Weighted clusters for the spin-1/2 Heisenberg model on a 1/6-depleted simple cubic lattice, J = (1, 0.4, 1)

Spins 1/2 sit on an infinite simple cubic lattice with 1/6 of its sites removed. Its 3D cell has five sites (A1, A2, B1, B2, C), and B2(1,0,0) is B2 shifted by (1,0,0) cells. Each cell's twelve bonds form three symmetry classes:
class 1, J₁ = 1: A1–B2, A1–B2(1,0,0), A2–B1, A2–B1(−1,0,0) (making chains)
class 2, J₂ = 0.4: A1–C, A1–C(−1,0,0), A2–C(0,0,−1), A2–C(−1,0,−1) (making one-dimensional strands)
class 3, J₃ = 1: A1–B1, A1–B1(0,−1,0), A2–B2, A2–B2(0,1,0) (making chains)
H = Σ J Sᵢ·Sⱼ counts each bond once, with ħ = 1. Bound the ground-state energy per site, e.

Bounds are rounded outwards (lower ones down, upper ones up). Unless stated otherwise, gaps and percentages come from the printed numbers.

Let c₁, c₂, c₃ be the means of ⟨S·S⟩ over each class. Then e = 0.8 c₁ + 0.32 c₂ + 0.8 c₃. Adding angular momenta shows 2c₁ + 2c₃ ≥ −3/2 on a four-arm star (A1, B1, B2, B1(0,−1,0), B2(1,0,0)) and 2c₁ + 2c₂ + 2c₃ ≥ −2 on a six-arm star (A1, B1, B2, C, B1(0,−1,0), B2(1,0,0), C(−1,0,0)). Multiplying by 0.24 and 0.16 and summing gives e ≥ −0.6800.

Any state bounds e from above. These repeat a unit along the given cell vectors, perhaps with commuting or disjoint gates on top, so that interval arithmetic can evaluate them on the infinite lattice.
optimized unit | repeated by | e ≤
five unentangled spins | (1,0,0) (0,1,0) (0,0,1) | −0.48 + 10⁻⁶
five spins with 12 commuting gates exp(−iθSᶻSᶻ), one a bond, in local axes | (1,0,0) (0,1,0) (0,0,1) | −0.5912
one 16-site and four 1-site clusters | (2,0,0) (1,0,−1) (1,−2,−1) | −0.5668
one 16-site and four 1-site clusters joined by three 4-site gates | (2,0,0) (1,0,−1) (1,−2,−1) | −0.5938

For Anderson's cluster bound, spread one cell's total couplings, 4 for c₁, 1.6 for c₂ and 4 for c₃, over the matching terms in a cluster, to make an operator W. Averaged over its symmetry copies, ⟨W⟩ = 5e in the ground state, so e ≥ λ/5 for its lowest eigenvalue λ. The weights can be tuned, and other terms added with weights that cancel over equivalent places, since neither changes that average. These are six of 50 clusters tried with tuned weights, each the best trade-off of bound and simplicity in its size range, except V, picked as a weaker contrast:
I, A1 with its six neighbours: A1, B1, B1(0,−1,0), B2, B2(1,0,0), C, C(−1,0,0)
II, A1 with its six neighbours and two further sites: A1, B1, B1(0,−1,0), B2, B2(1,0,0), C, C(−1,0,0), A1(1,0,0), A1(−1,0,0)
III, A1 with its six neighbours and four further sites: A1, B2, B2(1,0,0), B1, B1(0,−1,0), C(−1,0,0), C, A1(−1,0,0), A2, A2(0,−1,0), A1(1,0,0)
IV, A1 with its six neighbours and six further sites: A1, B1, B1(0,−1,0), B2, B2(1,0,0), C, C(−1,0,0), A1(1,0,0), A1(−1,0,0), A2, A2(1,0,0), A2(0,−1,0), A2(1,−1,0)
V, C with its four neighbours and eight further sites: C, A1, A1(1,0,0), A2(0,0,1), A2(1,0,1), B1(0,0,1), B2(1,0,0), C(1,0,0), C(−1,0,0), A1(0,0,1), A2(1,0,0), A1(0,1,1), A2(1,−1,0)
VI, A1 with its six neighbours and nine further sites: A1, C, C(−1,0,0), A2(0,0,1), B1, B1(0,−1,0), B2, B2(1,0,0), A1(1,0,0), A1(−1,0,0), A1(0,1,0), A1(0,−1,0), A2, A2(1,0,0), A2(0,−1,0), A2(1,−1,0)

The table has certified lower bounds on e, with the number of free weights in brackets. The gap is from a row's best bound to the best trial state's energy, relative to that energy's magnitude, 0.5938.
cluster | sites | bonds by class | equal weights | tuned weights | added pair terms | added four-site terms | gap | seconds
I | 7 | 2+2+2 | −0.6620 | none free | none free | none free | 11% | <0.1
II | 9 | 4+4+2 | −0.7748 | −0.6600 (2) | none free | −0.6600 (3) | 11% | 0.3
III | 11 | 6+4+4 | −0.7527 | −0.6567 (8) | −0.6547 (18) | −0.6546 (148) | 10% | 29
IV | 13 | 8+4+6 | −0.7262 | −0.6518 (4) | −0.6486 (7) | not run | 9.2% | 1
V | 13 | 4+8+4 | −0.7077 | −0.7059 (1) | none free | none free | 19% | 0.8
VI | 16 | 8+6+8 | −0.6907 | −0.6429 (6) | −0.6381 (13) | not run | 7.5% | 28
On VI, tuned weights close 49% of the gap from −0.6907 and added pair terms 5.0%. The 11 sites of III beat the 13 of V by 0.0513.

Number the sites of VI from 1 to 16. Each row's terms share its weight evenly.
for | terms | equal weight | mean in a ground state of that W | tuned weight
c₁ | 1–7, 1–8 | 1 | −0.300 | 2.77
c₁ | 5–13, 5–14, 6–15, 6–16 | 2 | −0.364 | 0.79
c₁ | 7–10, 8–9 | 1 | −0.378 | 0.44
c₂ | 1–2, 1–3 | 8/15 | −0.276 | 1.55
c₂ | 2–4, 3–4 | 8/15 | −0.429 | 0.07
c₂ | 2–9, 3–10 | 8/15 | −0.417 | −0.02
c₃ | 1–5, 1–6 | 1 | −0.285 | 2.77
c₃ | 5–11, 6–12 | 1 | −0.418 | 0.43
c₃ | 7–13, 7–15, 8–14, 8–16 | 2 | −0.373 | 0.8
Equal weights let c₃ be −0.418 on 5–11 but −0.285 on the equivalent 1–5. Tuning gives these two terms the weights 0.22 and 1.4, and both means become −0.346 in a mixture of the tuned W's lowest states. For total Sᶻ = 0, 1, 2, 3, 4, W's lowest levels are −3.2145, −3.2145, −3.2145, −3.1002, −2.9260, and no other sector goes below the least of them. With these rounded weights, interval Cholesky factorization proves W ≥ −3.2145, so e ≥ −0.6429.

That optimum still tells apart operators that the lattice makes equivalent. Added terms equalize the sets (a), (b) and (c) in turn, each the best of up to four tried, using four of the seven further free weights.
set | added terms | mean just before its turn | weight
(a) | S·S on 1–9, 1–10 | 0.205 | −0.2
(a) | S·S on 13–14, 15–16 | 0.242 | 0.2
(b) | S·S on 1–13, 1–14, 1–15, 1–16 | 0.222 | −0.7
(b) | S·S on 9–14, 9–16, 10–13, 10–15 | 0.240 | 0.4
(b) | S·S on 11–13, 11–14, 12–15, 12–16 | 0.236 | 0.3
(c) | S·S on 1–11, 1–12 | 0.200 | −0.2
(c) | S·S on 13–15, 14–16 | 0.240 | 0.2
The nine earlier weights are now 2.7, 0.8, 0.5, 1.5, 0.1, 0, 2.7, 0.5, 0.8. With this rounding, W ≥ −3.1947, so e ≥ −0.6390, a gain of 0.0039. With unrounded weights, the three steps bring 59.4%, 23.4% and 17.2% of the gain. The table's −0.6381 comes from a separate certificate, with all 13 free weights tuned to seven decimals.

The best lower bound is the table's entry for VI with added pair terms, whose certificate isn't printed. So −0.6381 ≤ e ≤ −0.5938, which is 0.1138 to 0.1581 below the unentangled state's −0.48. Quantum Monte Carlo on 960 sites at temperature 1/40 gives an uncertified −0.6082 ± 0.0001, 67% of the way from the lower bound to the upper.
uncertified mean | optimum of cluster VI | best trial state | difference × coefficient in e
c₁ | −0.3421 | −0.3296 | 0.0100
c₂ | −0.2845 | −0.2077 | 0.0246
c₃ | −0.3417 | −0.3296 | 0.0097
The last column adds up to 0.0443, which is cluster VI's gap.

Retuning cluster IV, without added terms, at other values of J₃ gives these bounds, beside its uncertified means:
J₃ | e ≥ | c₁ | c₂ | c₃
0.25 | −0.4720 | −0.42 | −0.28 | −0.21
0.5 | −0.5218 | −0.40 | −0.29 | −0.28
0.75 | −0.5827 | −0.37 | −0.28 | −0.33
1.25 | −0.7268 | −0.32 | −0.26 | −0.39
1.5 | −0.8064 | −0.30 | −0.25 | −0.41
2 | −0.9744 | −0.27 | −0.22 | −0.43
Used as a trial state at another J₃, the original ground state has energy e + (0.8 c₃)(J₃ − 1), which can't be below that row's bound. Since e ≤ −0.5938, J₃ = 2 gives c₃ ≥ (−0.9744 + 0.5938)/0.8 ≥ −0.476 and J₃ = 0.25 gives c₃ ≤ (−0.4720 + 0.5938)/(−0.6) ≤ −0.203.